TM gap above band 2 of a rectangular photonic crystal of square rods, with plane group pg

Light in the plane of an infinite crystal obeys −∇²E = (2πν)² εE, for the field perpendicular to the plane, where ν is 1 over the vacuum wavelength. The cell is spanned by perpendicular vectors of lengths 1 and 0.8. With centres in fractional coordinates, ε = 16 in squares of side 0.14 (parallel to the axes) centred at (0, 0) and (0, 1/2); ε = 16 in squares of side 0.22 (parallel to the axes) centred at (0.35, 0.15) and (0.65, 0.65); and ε = 1 elsewhere. Bound max ν₂(k) and min ν₃(k) over the Brillouin zone.

Bounds, including that on |k|, are rounded outwards (lower ones down, upper ones up). So are the percentages that bound gap/midgap, which come from the printed bounds on ν.

Wave vectors are listed in the reciprocal basis, so exp(2πi G·r) is periodic for integers G = (h, j), and |G|² = h² + 1.5625j². The squares fill f = 2×0.14²/0.8 ≈ 0.04900 and 2×0.22²/0.8 ≈ 0.1210 of the cell. So ε has mean 3.550 and Fourier coefficients 15 × Σ f F S, where F is the product of sin x/x at x = π × side × each Cartesian component of G, and S is the mean of exp(−2πi G·r) over the centres. These are the first few, with each entry calculated from unrounded values:

G | G² | F | S | coefficient
(1, 0) | 1 | 0.968, 0.922 | 1, −0.588 | −0.272
(0, 1) | 1.5625 | 0.950, 0.880 | 0, 0 | 0
(1, 1) | 2.5625 | 0.920, 0.812 | 0, −0.655 − 0.476i | −0.964 − 0.701i
(2, 0) | 4 | 0.876, 0.711 | 1, −0.309 | 0.245
(2, 1) | 5.5625 | 0.832, 0.625 | 0, 0.769 + 0.559i | 0.873 + 0.635i
(0, 2) | 6.25 | 0.810, 0.572 | 1, −0.309 − 0.951i | 0.275 − 0.987i
(1, 2) | 7.25 | 0.784, 0.527 | 1, 0.182 + 0.559i | 0.750 + 0.535i

Write [g] for a function's matrix in the kept plane waves. Ritz's method, with [ε], gives upper bounds. By Cauchy–Schwarz, multiplication by a positive g is at least the operator that is [1/g]⁻¹ on those waves and 0 on the rest. Apply that to g = c − ε, with a constant c > 16. The omitted waves then decouple and see ε = c. So replacing [ε] by c − [1/g]⁻¹ gives lower bounds, so long as each omitted wave has |k + G|² ≥ cν².

For example, at k = (1/2, 0) keep the two waves with |k + G|² = 0.25, the next having 1.8125. The better standing wave puts 0.1700 + 0.0182 of its square in the squares, so its Ritz value is ν² ≈ 0.25/(0.1882×16 + 0.8118×1), and ν₁ ≤ 0.256. For ν = 0.218, c ≈ 38.14, and the replacement's larger eigenvalue is c − 1/(0.1882×0.045167 + 0.8118×0.026925) ≈ 5.200, at most |k|²/ν² ≈ 5.260. So ν₁ ≥ 0.218 there.

Symmetry and time reversal leave 1/4 of the zone, a quadrilateral with corners Γ = (0, 0), X = (1/2, 0), Y = (0, 1/2) and S = (1/2, 1/2). There |k| ≤ 0.8004, so c = (least omitted |G| − 0.8004)²/0.54², rounded down, serves up to ν = 0.54. Where a coarse search puts the edges:

waves | next G² | c | ν₂ at Γ | ν₃ at (1/2, 3/8) | time
15 | 6.25 | 9.9 | ≤ 0.417, no lower bound | ≤ 0.479, no lower bound | 4 ms
47 | 18.0625 | 40.8 | [0.391, 0.402] | [0.431, 0.452] | 13 ms
133 | 55.0625 | 150 | [0.3996, 0.4013] | [0.4460, 0.4485] | 81 ms
353 | 140.5625 | 419 | [0.40068, 0.40101] | [0.44764, 0.44817] | 1.0 s

With 353 waves, the symmetry points and corners have:

k | vacuum ν² | ν₂ | ν₃
Γ | 0, 1 (×2) | [0.400, 0.402] | [0.454, 0.455]
X | 1/4 (×2), 29/16 (×4) | [0.263, 0.264] | [0.476, 0.477]
Y | 0.39 (×2), 1.39 (×4) | [0.302, 0.303] | [0.501, 0.503]
S | 0.64 (×4) | [0.336, 0.337] | [0.457, 0.459]

The quadratic form is convex in k. So on a triangle, the top Ritz value in the centre's two lowest states is greatest at a corner, and bounds ν₂ from above. Five triangles give ν₂ ≤ 0.4358:

corners | its ν there
Γ, Y, (1/4, 1/4) | 0.4358, 0.3666, 0.3774
Γ, (1/4, 0), (1/4, 1/4) | 0.4215, 0.3595, 0.3687
(1/4, 0), X, (1/4, 1/4) | 0.3550, 0.2725, 0.3778
(1/4, 1/4), Y, S | 0.3926, 0.3330, 0.3745
(1/4, 1/4), X, S | 0.3739, 0.2800, 0.3927

For ν₃, take the lower-bound form, replace it by its tangent in k at the centre, and add a large penalty, of rank two, on its own two lowest states there. The least eigenvalue is then at most ν₃², and concave in k, so it's least at a corner. Five triangles give ν₃ ≥ 0.4167:

corners | its ν there
Γ, Y, (1/4, 1/4) | 0.4314, 0.4615, 0.4451
Γ, X, (1/4, 1/4) | 0.4234, 0.4589, 0.4495
(1/4, 1/4), Y, S | 0.4386, 0.4795, 0.4167
(1/4, 1/4), X, (1/2, 1/4) | 0.4461, 0.4682, 0.4558
(1/4, 1/4), (1/2, 1/4), S | 0.4501, 0.4516, 0.4214

Now bisect the worst cell repeatedly, each half keeping its parent's bound if that is better.

triangles | max ν₂ ≤ | min ν₃ ≥ | gap/midgap ≥ | time
2 + 2 | 0.4604 | 0.3610 | not proved | 0.8 s
5 + 5 | 0.4358 | 0.4167 | not proved | 2.3 s
20 + 20 | 0.4014 | 0.4442 | 10.1% | 9.7 s
80 + 80 | 0.4011 | 0.4470 | 10.8% | 39 s

So 0.4011 < ν < 0.4470 has no TM mode. Conversely ν₂ ≥ 0.40068 at Γ and ν₃ ≤ 0.4477 at (1/2, 13/32), which encloses both edges and limits the ratio to 11.1%. Before rounding, the cutoff's uncertainty in those two levels makes up 96% of the enclosures' combined width. Those two Ritz states hold 95% and 82% of their electric energy where ε = 16.

TE modes fill this gap: band 1 runs from 0 at Γ to above 0.539 at S.

With 147 waves and other sizes:

side | max ν₂ | min ν₃
0.11, 0.19 | [0.433, 0.437] | [0.502, 0.507]
0.13, 0.21 | [0.409, 0.412] | [0.462, 0.466]
0.15, 0.23 | [0.389, 0.392] | [0.427, 0.432]
0.17, 0.25 | [0.371, 0.374] | [0.398, 0.402]

Raising ε anywhere lowers every frequency, so 0.412 < ν < 0.427 stays free of TM modes even if each side errs independently by up to 0.01.